The best shape of cluster for the Hubbard model on a chain with triangles and four sites per cell at n = 13/8

Spin-½ electrons move on an infinite one-dimensional lattice with sites A, B, C and D in each cell. Each cell's bonds, with the far end's cell offset in brackets, are of three types:
  α: A–B, A–B(1)
  β: B–C, B–D
  γ: C–D
Coordination numbers are 2 for A, C and D, and 4 for B.

  H = −Σ_bonds t T_ij + Σ_sites U d_i,

with T_ij = Σ_σ (c†_iσ c_jσ + h.c.), n_i = n_i↑ + n_i↓ and d_i = n_i↑ n_i↓. Here t = 1 and U = 4. There are n = 13/8 electrons per site, or 13/2 per cell, and e is the ground-state energy per site.

Which of these clusters of six sites gives the highest lower bound on e? Sites are named by position, so B1 is site B of cell 1.
  (a) A0 B0 C0 D0 A1 B1
  (b) A0 B0 A1 B1 C1 D1
  (c) A0 B0 C0 D0 B1 C1

Bounds are rounded outwards (lower ones down, upper ones up). Gaps come from the printed numbers.

Averaging a ground state over the lattice's symmetries keeps its energy and gives equivalent terms equal means. The equivalent sites are C ~ D. So if a cluster operator h has the same total coefficient, for each type of term, as one cell of H − μ Σ n_i, then 4e − 6.5μ = ⟨h⟩, which is at least the lowest level λ of h over all sectors of particle number and Sᶻ. Each bound has its own best μ, and a cluster's means refer to a mixture of the lowest states of h with the right density. A cell has two α bonds, two β bonds and one γ bond, so with the sites numbered as listed, equal weights are:
cluster | bonds | shape | weight of a bond (α, β, γ) | of a site (A, B, C)
(a) | α 12 16 56, β 23 24, γ 34 | triangle, three dangling sites | 2/3, 1, 1 | 1/2, 1/2, 1
(b) | α 12 14 34, β 45 46, γ 56 | triangle, three dangling sites | 2/3, 1, 1 | 1/2, 1/2, 1
(c) | α 12 15, β 23 24 56, γ 34 | triangle, three dangling sites | 1, 2/3, 1 | 1, 1/2, 2/3

Upper bounds come from trial states. Uncorrelated sites, filled at random so as to minimize just the on-site terms, have energy 2.5. A Hartree–Fock state in a doubled cell (local spins up to 0.25, hardly any net spin) gives e ≤ 1.9201. Matrix-product states of bond dimension 16, 40 and 100 give e ≤ 1.9029, 1.8974 and 1.8956. A gap is the distance from a lower bound to 1.8956, relative to the energy 2.5 − 1.8956 = 0.6044 gained over the uncorrelated sites.

Each bound is at its best μ. N lists the particle numbers in one optimal mixture, with uncertified probabilities.
cluster | equal weights | optimized weights | gap | N | seconds
(a) | 1.8191 | 1.8383 | 9.5% | 9 (0.48), 10 (0.52) | 0.4
(b) | 1.7879 | 1.8466 | 8.1% | 9 (0.45), 10 (0.55) | 0.4
(c) | 1.7699 | 1.8076 | 15% | 9 (0.30), 10 (0.70) | 0.4

Cluster (b) is best after optimization, while with equal weights (a) is best. Reweighting helps (b) most, by 0.0587.

The weights of (c), at μ = 4.95, round to
  h = −1.3 T_12 − 0.7 T_15 − 1.86(T_23 + T_24)/2 − 0.14 T_56 − T_34 + 4 d_1 + 3.29 d_2 + 0.71 d_5 + 7.14(d_3 + d_4)/2 + 0.86 d_6 − 4.95 n_1 − 4.05 n_2 − 0.9 n_5 − 9.04(n_3 + n_4)/2 − 0.86 n_6.
With 0, 1, 2, … electrons the lowest levels are about 0.00, −6.64, −12.72, −17.40, −20.91, −22.52, −23.61, −24.48, −24.939, −24.946, −24.945, −24.57, −23.60. The proved minimum gives e ≥ [−24.9458 + 4.95 × 6.5]/4 = 1.8073. A separate certificate, not shown, has less rounded coefficients, and its own minimum over all particle numbers gives 1.8076.

The weights of (a), at μ = 4.96, round to
  h = −0.79 T_12 − 0.8 T_16 − 0.41 T_56 − 2(T_23 + T_24)/2 − T_34 + 3.41 d_1 + 0.59 d_5 + 1.91 d_2 + 2.09 d_6 + 8(d_3 + d_4)/2 − 4.32 n_1 − 0.64 n_5 − 2.65 n_2 − 2.31 n_6 − 9.92(n_3 + n_4)/2.
The levels are about 0.00, −6.52, −12.17, −16.76, −19.90, −22.15, −23.53, −24.49, −24.890, −24.889, −24.885, −24.43, −23.68. The proved minimum gives e ≥ [−24.8900 + 4.96 × 6.5]/4 = 1.8375. A separate certificate with less rounded coefficients gives 1.8383.

For (b), at μ = 4.95, h is the sum over rows of the coefficient times the average of the operators.
operators | equal share | mean at equal shares (uncertified) | optimized coefficient, rounded
T_ij on α bonds, total −2:
  T_12 | 1/3 | 0.67 | −0.46
  T_14 | 1/3 | 1.14 | −1
  T_34 | 1/3 | 0.88 | −0.54
d_i on A, total 4:
  d_1 | 1/2 | 0.51 | 3.04
  d_3 | 1/2 | 0.74 | 0.96
d_i on B, total 4:
  d_2 | 1/2 | 0.78 | 0.31
  d_4 | 1/2 | 0.32 | 3.69
n_i on A, total −4.95:
  n_1 | 1/2 | 1.49 | −3.88
  n_3 | 1/2 | 1.73 | −1.07
n_i on B, total −4.95:
  n_2 | 1/2 | 1.77 | −0.3
  n_4 | 1/2 | 1.23 | −4.65
The terms that leave no choice add −2(T_45 + T_46)/2 − T_56 + 8(d_5 + d_6)/2 − 9.9(n_5 + n_6)/2.
The levels are about 0.00, −6.98, −13.16, −17.36, −20.80, −22.51, −23.70, −24.58, −24.767, −24.786, −24.790, −24.41, −23.60. The proved minimum gives e ≥ [−24.7902 + 4.95 × 6.5]/4 = 1.8462. A separate certificate with less rounded coefficients gives 1.8466. Equal weights let ⟨n_2⟩ exceed ⟨n_4⟩ by 0.54, and the optimum brings both to about 1.45.

The gap 0.0490 of (b) splits among the terms of H by the difference of their uncertified means:
term | coefficient per site | mean in the bound | in the best trial state | part of the gap
T_ij on α bonds | −0.5 | 0.8639 | 0.7913 | 0.036
T_ij on β bonds | −0.5 | 0.4157 | 0.4439 | −0.014
T_ij on γ bonds | −0.25 | 0.2261 | 0.1399 | 0.022
d_i on A | 1 | 0.6166 | 0.5946 | −0.022
d_i on B | 1 | 0.4790 | 0.4441 | −0.035
d_i on C and D | 2 | 0.7237 | 0.7547 | 0.062

Two shapes can share H, each adding its own λ. Pairing (b) with (a) or (c) gains nothing at this precision.

Result: 1.8466 ≤ e ≤ 1.8956, a gap of 8.1%. The lower bound comes from the separate certificate for cluster (b). The best mean-field energy found, 1.9201, is too high by 0.0245 to 0.0735.

With U tripled, the optimized bounds become (a) 6.8741, (b) 6.8880 and (c) 6.8686, so the lead is unchanged.